Sharing the kinetic energy among the terms of the potential 0.5 ln r + 0.5√r + r

In the continuum in three dimensions, H = −∇² + V(r) (ħ = 1, mass ½), with V(r) = 0.5 ln r + 0.5√r + r. Bound the lowest level E for ℓ = 0, ℓ = 4 and ℓ = 6 by splitting H into three one-term problems. Errors, in brackets, are relative to the kinetic energy.

Bounds are rounded outwards (lower ones down, upper ones up), and the scaled levels ε are rounded down. Errors come from the printed numbers.

Give each term a share x of T = −∇². The lowest level of a sum is at least the sum of the lowest levels, which by scaling are 0.5[ε − ½ ln(0.5/x)] for 0.5 ln r, 0.5^(4/5) x^(1/5) ε for 0.5√r and x^(1/3) ε for r. Each ε is the level for coefficients of unit size. It depends on λ, where the centrifugal term is (λ² − ¼)/r². Validated node counts bound ε from below. The best shares make ⟨T⟩ equal in the pieces' own ground states. Next, λ²/r² can have its own shares y, so that a piece's kinetic part is proportional to x(−d²/dr² − 1/(4r²)) + yλ²/r², and its own λ is λ√(y/x). The best y make the pieces agree on ⟨1/r²⟩ too. Moments are uncertified, as is a piece's slack, which is its energy in the true state minus its lowest level. Errors are measured from the middle of the true level's interval.

For ℓ = 0, λ = 0.5, and the true level has 3.046699 < E < 3.046700, ⟨T⟩ ≈ 1.06 and ⟨1/r²⟩ ≈ 1.58. With ε = 1.04433, 1.83339 and 2.3381, equal shares give 0.421 + 0.845 + 1.621, or E ≥ 2.88 (16%), and ⟨T⟩ ≈ 0.750, 0.507 and 1.62. Shares 0.236, 0.133 and 0.631 give 0.33447 + 0.70340 + 2.00542, or E ≥ 3.0432 (0.33%), with ⟨T⟩ ≈ 1.06, 1.06 and 1.06, and ⟨1/r²⟩ ≈ 1.72, 1.61 and 1.53. With both kinds of share:
term | x | y | own λ | ε | level | ⟨1/r²⟩ | share of slack
0.5 ln r | 0.21 | 0.278 | 0.57528 | 1.10376 | 0.33500 | 1.59 | 68%
0.5√r | 0.13 | 0.137 | 0.51329 | 1.84078 | 0.70302 | 1.59 | 3%
r | 0.66 | 0.585 | 0.47073 | 2.30507 | 2.00693 | 1.59 | 29%
This sums to E ≥ 3.0449 (0.17%), so y removes 49% of the error. The radial function exp(−½(r/b)²) has ⟨H⟩ ≈ 1.5/b² + 0.00912249 + 0.5 ln b + 0.518526√b + 1.12838b. At b = 1.19 that is 1.0592 + 0.0961 + 0.5656 + 1.3428, so E ≤ 3.064 (1.6%). The radial function exp(−½(r/b)^1.7) has ⟨H⟩ ≈ 1.109878/b² + 0.0760732 + 0.5 ln b + 0.556273√b + 1.306549b. At b = 1.02 that is 1.066780 + 0.085975 + 0.561808 + 1.332680, so E ≤ 3.04725 (0.052%).

For ℓ = 4, λ = 4.5, and the true level has 7.3921184 < E < 7.3921185, ⟨T⟩ ≈ 2.27 and ⟨1/r²⟩ ≈ 0.0942. With ε = 2.49711, 3.21233 and 5.79442, equal shares give 1.147 + 1.481 + 4.018, or E ≥ 6.64 (33%), and ⟨T⟩ ≈ 0.750, 0.889 and 4.02. Shares 0.11, 0.103 and 0.787 give 0.87002 + 1.17102 + 5.34977, or E ≥ 7.3908 (0.058%), with ⟨T⟩ ≈ 2.27, 2.27 and 2.27, and ⟨1/r²⟩ ≈ 0.0969, 0.0954 and 0.0937. With both kinds of share:
term | x | y | own λ | ε | level | ⟨1/r²⟩
0.5 ln r | 0.082 | 0.116 | 5.3522 | 2.64855 | 0.8723028 | 0.0939
0.5√r | 0.093 | 0.105 | 4.7815 | 3.27957 | 1.1713576 | 0.0945
r | 0.825 | 0.779 | 4.3727 | 5.70253 | 5.3483386 | 0.0942
This sums to E ≥ 7.39199 (0.0057%), so y removes 90% of the error. The radial function r⁴ exp(−½(r/b)^1.7) has ⟨H⟩ ≈ 3.325681/b² + 0.5258849 + 0.5 ln b + 0.8520159√b + 2.9440272b. At b = 1.21 that is 2.2714849 + 0.6211951 + 0.9372175 + 3.5622729, so E ≤ 7.392171 (0.0023%).

For ℓ = 6, λ = 6.5, and the true level has 8.9772966 < E < 8.9772967, ⟨T⟩ ≈ 2.74 and ⟨1/r²⟩ ≈ 0.0573. With ε = 2.82191, 3.65155 and 7.1559, equal shares give 1.310 + 1.684 + 4.962, or E ≥ 7.95 (37%), and ⟨T⟩ ≈ 0.750, 1.01 and 4.96. Shares 0.0913, 0.0958 and 0.8129 give 0.98584 + 1.31198 + 6.67846, or E ≥ 8.9762 (0.040%), with ⟨T⟩ ≈ 2.74, 2.74 and 2.74, and ⟨1/r²⟩ ≈ 0.0584, 0.0578 and 0.0572. With both kinds of share:
term | x | y | own λ | ε | level | ⟨1/r²⟩
0.5 ln r | 0.066 | 0.0946 | 7.7819 | 2.98554 | 0.9865317 | 0.0573
0.5√r | 0.085 | 0.0972 | 6.9508 | 3.7402 | 1.3120628 | 0.0573
r | 0.849 | 0.8082 | 6.3419 | 7.05319 | 6.6786417 | 0.0573
This sums to E ≥ 8.977236 (0.0022%), so y removes 94% of the error. The radial function r⁶ exp(−½(r/b)^1.7) has ⟨H⟩ ≈ 4.3059633/b² + 0.623437 + 0.5 ln b + 0.9374613√b + 3.550767b. At b = 1.25 that is 2.755817 + 0.735009 + 1.048114 + 4.438459, so E ≤ 8.97740 (0.0038%).